A Landau-level droplet of ten spin-polarized fermions at L = 69 with Coulomb repulsion: bounds from smaller clusters

Ten spin-polarized fermions in the plane are restricted to one Landau level, with orbitals of angular momentum 0, 1, 2, … and total angular momentum L = 69, which leaves 1,204 states. A pair of relative angular momentum m (odd) has the energy V_m = (2m − 1)!!/(2m)!!, which is 1/r in the lowest level, scaled. Bound the least interaction energy E.

Bounds are rounded outwards (lower ones down, upper ones up), the certificate's constant down, and the first term of each S(x) up. Gaps come from the printed numbers.

The energy is Σ V_m n_m, where n_m ≥ 0 is the mean number of pairs with that m, so conditions on the n_m bound it from below. The m of the 45 pairs sum to 10/2 times the part of L that isn't in the centre of mass, so Σ m n_m ≤ 10·69/2 = 345, a mean m ≤ 23/3. The optimum, on the convex hull of V_m, is n₇ = 30 and n₉ = 15, with V₇ = 429/2048 and V₉ ≈ 0.1855, so E ≥ 30·(429/2048) + 15·0.1855 → 9.06.

The guiding-centre structure factor at wave number √x is a mean square. Averaged over directions, that says S(x) = 5 exp(x/2) + Σ n_m L_m(x) ≥ 0, with Laguerre's L_m. With the first term rounded up, that optimum has S(0.5) ≈ 6.43 + 30·(−0.518) + 15·(−0.453) ≈ −15.9. Imposing it at 19 points up to x = 5 gives 11.12, at n₁ ≈ 2.84, n₃ ≈ 18.38, n₉ ≈ 14.65 and n₁₇ ≈ 9.13 (rounded afterwards). The rounded certificate is V_m ≥ 0.4251 − 0.0179 m + 0.223 L_m(0.5) + 0.0392 L_m(1.5) for m = 1, 3, …, 69, so E ≥ 45·0.4251 − 0.0179·345 − 0.223·6.43 − 0.0392·10.59 ≥ 11.10. The unrounded certificate, which isn't printed, proves the stronger 11.12.

Clusters give another bound. Let e_k(M) be the least energy of k particles with angular momentum M. Any k of the ten have the same energy per pair as the whole, and a mean internal M ≤ 69(k − 1)/9, so the lower convex hull of e_k over all M ≤ 69 bounds that energy. Only M near the mean are listed, but the hull also takes in the others, bounded by diagonalization or by the hull for k − 1.
k = 3, mean M ≤ 46/3: for M = 11 to 20, e₃ ≥ 0.7785, 0.6986, 0.6986, 0.6823, 0.6234, 0.6234, 0.6117, 0.5682, 0.5682, 0.5597. The hull rests on M = 15 and 18, so E ≥ (45/3)·[(8/9)·0.6234 + (1/9)·0.5682] ≥ 9.25.
k = 4, mean M ≤ 23: for M = 18 to 28, e₄ ≥ 1.4733, 1.4733, 1.4423, 1.4038, 1.3289, 1.3289, 1.305, 1.2838, 1.219, 1.219, 1.2018. The hull rests on M = 22 and 26, so E ≥ (45/6)·[(3/4)·1.3289 + (1/4)·1.219] ≥ 9.76.

From above, the best single configuration, in the orbitals 0, 1, 5, 6, 7, 8, 9, 10, 11, 12, has n₁, n₃, …, n₁₅ ≈ 7.51, 7.97, 6.85, 5.14, 3.71, 2.98, 2.97, 2.93 and, from all its unrounded n_m, E ≤ 11.73. Diagonalization gives 6.49, 8.98, 6.83, 5.07, 3.98, 3.25, 2.91, 2.57 and E ≤ 11.54.
bound | largest matrix | E ≥ | gap/11.54 | time
pairs | 1 | 9.06 | 21% | –
pairs and S(x) | 1 | 11.12 | 3.6% | 70 ms
k = 3 | 33 | 9.25 | 20% | 20 ms
k = 4 | 249 | 9.76 | 15% | 0.1 s

For L = 66 to 71, the best of these methods, rerun at each L, put E in [11.39, 11.83], [11.30, 11.77], [11.21, 11.66], [11.12, 11.54], [11.03, 11.54], [10.94, 11.45].